Both sides of a second-order energy for a well between two plateaus

(a) A particle on the line has H = −d²/dx² + V with V = 6 tanh²x + 2 tanh x (ħ²/2m = 1). E₀ is its lowest energy. Put t = tanh x ∈ (−1, 1), so that t′ = 1 − t² and V = 6t² + 2t, which tends to 4 on the left and 8 on the right. Adding εO to V, with O = t and small ε > 0, changes E₀ by ε⟨O⟩ − ε²χ to second order. Enclose χ.
(b) A particle on the line has H = −d²/dx² + V with V = 12 tanh²x + 3 tanh x (ħ²/2m = 1). Put t = tanh x ∈ (−1, 1), so that t′ = 1 − t² and V = 12t² + 3t, which tends to 9 on the left and 15 on the right. The rest is as in (a).
(c) A particle on the line has H = −d²/dx² + V with V = 42 tanh²x + 6 tanh x (ħ²/2m = 1). Put t = tanh x ∈ (−1, 1), so that t′ = 1 − t² and V = 42t² + 6t, which tends to 36 on the left and 48 on the right. The rest is as in (a).

Bounds are rounded outwards (lower ones down, upper ones up). Percentages come from the rounded numbers as printed.

(a) This is the Rosen–Morse problem, with the state φ = e^(−x/2) sech²x and a gap Δ = 9/4 above it. Averaging over the normalized φ², (n + 4)⟨tⁿ⁺¹⟩ = n⟨tⁿ⁻¹⟩ − ⟨tⁿ⟩, so ⟨t⟩ = −1/4 and ⟨t²⟩ = 1/4. Then Q = O − ⟨O⟩ = t + 1/4 has the variance ⟨t² + t/2 + 1/16⟩ = 1/4 − 1/8 + 1/16 = 3/16, and χ = (Qφ, (H − E₀)⁻¹Qφ) ≤ ⟨Q²⟩/Δ = 1/12 < 0.0834.

For any g let J = 2⟨gQ⟩ − ⟨g′²⟩, with g′ = dg/dx, and Rφ = Qφ − (H − E₀)gφ. Then ⟨R⟩ = 0 and χ − J = (Rφ, (H − E₀)⁻¹Rφ), so J ≤ χ ≤ J + ⟨R²⟩/Δ.

Take g = 3t/10, so that R = 9t³/5 + 3t²/10 − 4t/5 − 1/20. With ⟨t³⟩ = −1/8, ⟨t⁴⟩ = 1/8, ⟨t⁵⟩ = −5/64 and ⟨t⁶⟩ = 5/64 as well,
  ⟨gQ⟩ = ⟨3t²/10 + 3t/40⟩ = 3/40 − 3/160 = 9/160
  ⟨g′²⟩ = ⟨9t⁴/100 − 9t²/50 + 9/100⟩ = 9/800 − 9/200 + 9/100 = 9/160
  ⟨R²⟩ = ⟨81t⁶/25 + 27t⁵/25 − 279t⁴/100 − 33t³/50 + 61t²/100 + 2t/25 + 1/400⟩ = 81/320 − 27/320 − 279/800 + 33/400 + 61/400 − 1/50 + 1/400 = 3/80
so χ ≥ 9/80 − 9/160 = 9/160 > 0.0562 and χ ≤ 9/160 + 1/60 = 7/96 < 0.0730.

Take g = t/4 − t²/10, so that R = −7t⁴/5 + 13t³/10 + 37t²/20 − 3t/10 − 1/5. With ⟨t⁷⟩ = −7/128 and ⟨t⁸⟩ = 7/128 as well,
  ⟨gQ⟩ = ⟨−t³/10 + 9t²/40 + t/16⟩ = 1/80 + 9/160 − 1/64 = 17/320
  ⟨g′²⟩ = ⟨t⁶/25 − t⁵/10 − 7t⁴/400 + t³/5 − 17t²/200 − t/10 + 1/16⟩ = 1/320 + 1/128 − 7/3200 − 1/40 − 17/800 + 1/40 + 1/16 = 1/20
  ⟨R²⟩ = ⟨49t⁸/25 − 91t⁷/25 − 349t⁶/100 + 113t⁵/20 + 1281t⁴/400 − 163t³/100 − 13t²/20 + 3t/25 + 1/25⟩ = 343/3200 + 637/3200 − 349/1280 − 113/256 + 1281/3200 + 163/800 − 13/80 − 3/100 + 1/25 = 7/160
so χ ≥ 17/160 − 1/20 = 9/160 > 0.0562 and χ ≤ 9/160 + 7/360 = 109/1440 < 0.0757.

So 0.0562 ≤ χ ≤ 0.0730, a gap of 27% of χ itself. Numerically (uncertified) χ ≈ 0.06250. On the same scale the lower bounds 0.0562 and 0.0562 miss it by 10% and 10%, and the upper bounds 0.0834, 0.0730 and 0.0757 by 33%, 17% and 21%.

(b) This is the Rosen–Morse problem, with the state φ = e^(−x/2) sech³x and a gap Δ = 75/16 above it. Averaging over the normalized φ², (n + 6)⟨tⁿ⁺¹⟩ = n⟨tⁿ⁻¹⟩ − ⟨tⁿ⟩, so ⟨t⟩ = −1/6 and ⟨t²⟩ = 1/6. Then Q = O − ⟨O⟩ = t + 1/6 has the variance ⟨t² + t/3 + 1/36⟩ = 1/6 − 1/18 + 1/36 = 5/36, and χ = (Qφ, (H − E₀)⁻¹Qφ) ≤ ⟨Q²⟩/Δ = 4/135 < 0.02963.

Take g = t/6, so that R = 4t³/3 + t²/6 − t/3. With ⟨t³⟩ = −1/16, ⟨t⁴⟩ = 1/16, ⟨t⁵⟩ = −1/32 and ⟨t⁶⟩ = 1/32 as well,
  ⟨gQ⟩ = ⟨t²/6 + t/36⟩ = 1/36 − 1/216 = 5/216
  ⟨g′²⟩ = ⟨t⁴/36 − t²/18 + 1/36⟩ = 1/576 − 1/108 + 1/36 = 35/1728
  ⟨R²⟩ = ⟨16t⁶/9 + 4t⁵/9 − 31t⁴/36 − t³/9 + t²/9⟩ = 1/18 − 1/72 − 31/576 + 1/144 + 1/54 = 23/1728
so χ ≥ 5/108 − 35/1728 = 5/192 > 0.02604 and χ ≤ 5/192 + 23/8100 = 3743/129600 < 0.02889.

Take g = t/6 − t²/24, so that R = −3t⁴/4 + 5t³/4 + t² − t/4 − 1/12. With ⟨t⁷⟩ = −7/384 and ⟨t⁸⟩ = 7/384 as well,
  ⟨gQ⟩ = ⟨−t³/24 + 23t²/144 + t/36⟩ = 1/384 + 23/864 − 1/216 = 85/3456
  ⟨g′²⟩ = ⟨t⁶/144 − t⁵/36 + t⁴/72 + t³/18 − 7t²/144 − t/36 + 1/36⟩ = 1/4608 + 1/1152 + 1/1152 − 1/288 − 7/864 + 1/216 + 1/36 = 35/1536
  ⟨R²⟩ = ⟨9t⁸/16 − 15t⁷/8 + t⁶/16 + 23t⁵/8 + t⁴/2 − 17t³/24 − 5t²/48 + t/24 + 1/144⟩ = 21/2048 + 35/1024 + 1/512 − 23/256 + 1/32 + 17/384 − 5/288 − 1/144 + 1/144 = 271/18432
so χ ≥ 85/1728 − 35/1536 = 365/13824 > 0.02640 and χ ≤ 365/13824 + 271/86400 = 3403/115200 < 0.02954.

So 0.02640 ≤ χ ≤ 0.02889, a gap of 9.0% of χ itself. Numerically (uncertified) χ ≈ 0.027778. On the same scale the lower bounds 0.02604 and 0.02640 miss it by 6.3% and 5.0%, and the upper bounds 0.02963, 0.02889 and 0.02954 by 6.7%, 4.0% and 6.3%.

(c) This is the Rosen–Morse problem, with the state φ = e^(−x/2) sech⁶x and a gap Δ = 1089/100 above it. Averaging over the normalized φ², (n + 12)⟨tⁿ⁺¹⟩ = n⟨tⁿ⁻¹⟩ − ⟨tⁿ⟩, so ⟨t⟩ = −1/12 and ⟨t²⟩ = 1/12. Then Q = O − ⟨O⟩ = t + 1/12 has the variance ⟨t² + t/6 + 1/144⟩ = 1/12 − 1/72 + 1/144 = 11/144, and χ = (Qφ, (H − E₀)⁻¹Qφ) ≤ ⟨Q²⟩/Δ = 25/3564 < 0.007015.

Take g = t/12, so that R = 7t³/6 + t²/12 − t/6. With ⟨t³⟩ = −1/56, ⟨t⁴⟩ = 1/56, ⟨t⁵⟩ = −5/896 and ⟨t⁶⟩ = 5/896 as well,
  ⟨gQ⟩ = ⟨t²/12 + t/144⟩ = 1/144 − 1/1728 = 11/1728
  ⟨g′²⟩ = ⟨t⁴/144 − t²/72 + 1/144⟩ = 1/8064 − 1/864 + 1/144 = 143/24192
  ⟨R²⟩ = ⟨49t⁶/36 + 7t⁵/36 − 55t⁴/144 − t³/36 + t²/36⟩ = 35/4608 − 5/4608 − 55/8064 + 1/2016 + 1/432 = 121/48384
so χ ≥ 11/864 − 143/24192 = 55/8064 > 0.006820 and χ ≤ 55/8064 + 25/108864 = 1535/217728 < 0.007051.

So 0.006820 ≤ χ ≤ 0.007015, a gap of 2.8% of χ itself. Numerically (uncertified) χ ≈ 0.0069444. On the same scale the lower bound misses it by 1.8%, and the upper bounds 0.007015 and 0.007051 by 1.0% and 1.5%.